Casimir inequalities for a spin-(½, ½, 3/2, 1, ½) Heisenberg branched chain with five sites and one pendant spin per cell

Each cell n ∈ ℤ has spins aₙ, bₙ, cₙ, dₙ and fₙ of lengths ½, ½, 3/2, 1 and ½ (ħ = 1), and

H = Σₙ [aₙ·bₙ + aₙ·cₙ + fₙ·aₙ₊₁ + bₙ·dₙ + cₙ·fₙ].

Bound the ground-state energy per cell, e, in exact rationals by adding angular momenta.

Bounds and percentage ranges are rounded outwards (lower ends down, upper ends up), but a fraction's decimal after ≈ is rounded to the nearest. The gap and percentages come from the printed bounds.

Averaged over n, let x = ⟨aₙ·bₙ⟩, y = ⟨aₙ·cₙ⟩, z = ⟨fₙ·aₙ₊₁⟩, u = ⟨bₙ·dₙ⟩ and v = ⟨cₙ·fₙ⟩, so that e = x + y + z + u + v. A block here is two groups of spins, with one coupling inside each and one between them. The pairs in a group of total length A add up to [A(A + 1) − Σs(s + 1)]/2, and groups of lengths A ≥ B have a scalar product in [−B(A + 1), AB]. A block's lowest level is a linear inequality on the means, and a linear program combines these.

Single bonds give x ≥ −3/4, y ≥ −5/4, z ≥ −3/4, u ≥ −1 and v ≥ −5/4, so e ≥ −3/4 − 5/4 − 3/4 − 1 − 5/4 = −5.

Blocks of three spins:
- b₁·(a₁ + d₁) ≥ −½×(3/2 + 1), so x + u ≥ −5/4 (the last optimum had −7/4).
- f₁·(c₁ + a₂) ≥ −½×(2 + 1), so z + v ≥ −3/2 (was −2).
Then e = (x + u) + y + (z + v) ≥ −5/4 − 5/4 − 3/2 = −4. An optimal point is x = −1/4, y = −5/4, z = −1/4, u = −1, v = −5/4. Such blocks of four, five or six gain nothing in x, y, z, u and v alone.

All two-group blocks of up to six among seven consecutive spins (ordered a₁, b₁, c₁, d₁, f₁, a₂, …), with 30 unknowns, stay at −4.

From above, take products of blocks in which two groups at full length are coupled to their least total spin. The projection theorem gives the moments, and a bond between blocks has their product. Periods of 1 and 2 cells were searched.
- Single spins, repeated every two cells: point a₁, d₁, f₁, b₂, c₂ up and b₁, c₁, a₂, d₂, f₂ down. Then x = −1/4, y = −3/4, z = −1/4, u = −1/2 and v = −3/4, so e ≤ −5/2 = −2.5.
- Pairs, repeated every two cells: couple c₁ with a₁ to total spin 1, pointing up, so that ⟨a₁·c₁⟩ = −5/4, ⟨cᶻ₁⟩ = 5/4 and ⟨aᶻ₁⟩ = −1/4; likewise c₂ with f₂, pointing down; couple d₁ with b₁ to total spin ½, pointing down, so that ⟨b₁·d₁⟩ = −1, ⟨dᶻ₁⟩ = −2/3 and ⟨bᶻ₁⟩ = 1/6; likewise d₂ with b₂, pointing up; point a₂ up and f₁ down. Then x = (−1/24 − 1/12)/2 = −1/16, y = (−5/4 − 5/8)/2 = −15/16, z = (−1/4 − 1/16)/2 = −5/32, u = −1 and v = (−5/8 − 5/4)/2 = −15/16, so e ≤ −99/32 ≈ −3.0938.
- Up to five spins, repeated every two cells: couple c₁ with a₁ + f₁ (spin 1) to total spin ½, pointing up, so that, for example, ⟨a₁·c₁⟩ = −5/4, ⟨cᶻ₁⟩ = 5/6 and ⟨aᶻ₁⟩ = −1/6; likewise c₂ with a₂ + f₂, pointing down; couple d₁ with b₁ to total spin ½, pointing down, so that ⟨b₁·d₁⟩ = −1, ⟨dᶻ₁⟩ = −2/3 and ⟨bᶻ₁⟩ = 1/6; likewise d₂ with b₂, pointing up. Then x = −1/36, y = −5/4, z = −1/36, u = −1 and v = −5/4, so e ≤ −32/9 ≈ −3.5556.

Numerically, locally translation-invariant density matrices on 9 spins certify e ≥ −3.772 (2 s for the best cluster tried), and a matrix-product state of bond dimension 32 certifies e ≤ −3.744 (2 s). The gap between the rational bounds −4 and −32/9 is 0.444, about 12% of |e| ≈ 3.744. By the numerical bounds, the rational lower bound's own error is 51 to 58% of that gap.

The matrix-product state has x = −0.220, y = −1.170, z = −0.180, u = −0.964 and v = −1.211 (uncertified). Its excess over −4 is the sum of each inequality's slack times its multiplier:

inequality | slack | multiplier | product
x + u ≥ −5/4 | 0.066 | 1 | 0.066
y ≥ −5/4 | 0.080 | 1 | 0.080
z + v ≥ −3/2 | 0.109 | 1 | 0.109

These products, from the rounded means, add up to 0.255.